Local energies of the Ising chain with a Dzyaloshinskii–Moriya term

Each site n ∈ ℤ has a spin ½, with Pauli matrices Xₙ, Yₙ, Zₙ, and

H = Σₙ [−ZₙZₙ₊₁ + 2 XₙZₙ₊₁ − 2 (ZₙXₙ₊₁ + Xₙ)].

Bound the ground-state energy per site, e, by Barta's inequality with Jastrow functions.

Bounds are rounded outwards (lower ones down, upper ones up). Gaps come from the printed bounds.

No pattern of turns by π about z, repeating every one or two sites, makes all off-diagonal elements negative. So replace each by minus its size, which gives an energy e′ ≤ e. The gaps below include e − e′. The ground state is then nonnegative, so for any ψ > 0, e′ is an average of the local energy Hψ/ψ per site over configurations, and at least its minimum.

For ψ = 1 the local energy is −3 on the repeated pattern ↑, −1 on ↑↓ and −4 on ↑↑↓↓, and a search of all patterns finds nothing lower than −4.

For ψ = Πₙ u^((1/2) ZₙZₙ₊₁) v^((1/2) ZₙZₙ₊₂), lowering Zₙ multiplies ψ by u^(−Zₙ₋₁ − Zₙ₊₁) v^(−Zₙ₋₂ − Zₙ₊₂) (with the values before the move).

pattern | local energy | at u = 5/4, v = 9/10
↑ | −1 − 2u⁻²v⁻² | −2.5802
↑↓ | 1 − 2u²v⁻² | −2.8580
↑↑↓ | −7/3 − (2/3)u²v² | −3.1771
↑↑↑↓ | −0.5(u⁻²v² + u²v²) − 2v⁻² | −3.3611
↑↑↓↓ | −4v² | −3.2400
↑↑↑↓↓↓ | −3 − (2/3)u⁻²v² | −3.3456
↑↑↑↓↑↓↓↓ | −0.5 − 0.5(u⁻²v² + u²) − 1.5v⁻² | −3.392302

Each piece of the local energy depends on at most five consecutive spins, so a configuration is a path through overlapping words, and the lowest is a cycle. The table shows a few, including the lowest from a search of them all, the pattern ↑↑↑↓↑↓↓↓, so e ≥ −3.3924.

A matrix-product state of bond dimension 32 gives e ≤ −2.861. Each row below optimizes one factor for every product of z components of its type. The factors printed above were simplified, so a row of the same type can do better. A gap is the distance to −2.861 as a fraction of |e| ≈ 2.861.

products | factors | e ≥ | gap | some lowest patterns | time
one site | 1 | −4 | 40% | ↑↑↓↓ | 0.01 s
pairs, distance ≤ 1 | 2 | −4 | 40% | ↑↑↓↓ | 0.01 s
pairs, distance ≤ 2 | 3 | −3.351 | 17% | ↑↑↓↓, ↑↑↑↓↓↓, ↑↑↑↓↑↓↓↓ | 0.01 s
pairs, distance ≤ 3 | 4 | −3.292 | 15% | ↑↑↑↓, ↑↓↓↓, ↑↑↑↑↓ | 0.02 s
pairs, distance ≤ 4 | 5 | −3.292 | 15% | ↑↑↑↓, ↑↓↓↓, ↑↑↑↑↓ | 0.01 s
pairs, distance ≤ 5 | 6 | −3.291 | 15% | ↑↑↑↓, ↑↓↓↓, ↑↑↑↑↓ | 0.01 s
pairs, distance ≤ 6 | 7 | −3.291 | 15% | ↑↑↑↓↑↑↓↓↓, ↑↑↑↓↓↑↓↓↓, ↑↑↑↓↑↑↓↓↑↓↓↓ | 0.06 s
degree ≤ 4, distance ≤ 4 | 15 | −3.187 | 11% | ↑, ↓, ↑↓ | 0.1 s
degree ≤ 4, distance ≤ 5 | 26 | −3.171 | 11% | ↑, ↓, ↑↑↑↓↑↓↓↓ | 0.6 s

So local energies and that state give −3.171 ≤ e ≤ −2.861. The lower bound comes from the optimized factors of the row “degree ≤ 4, distance ≤ 5”, by a separate certificate that is not printed. For comparison, locally translation-invariant density matrices on six spins give e ≥ −2.946 (0.1 s), a gap of 0.085, which is 3.6 times narrower than the 0.310 of local energies. Altogether, with those density matrices, −2.946 ≤ e ≤ −2.861.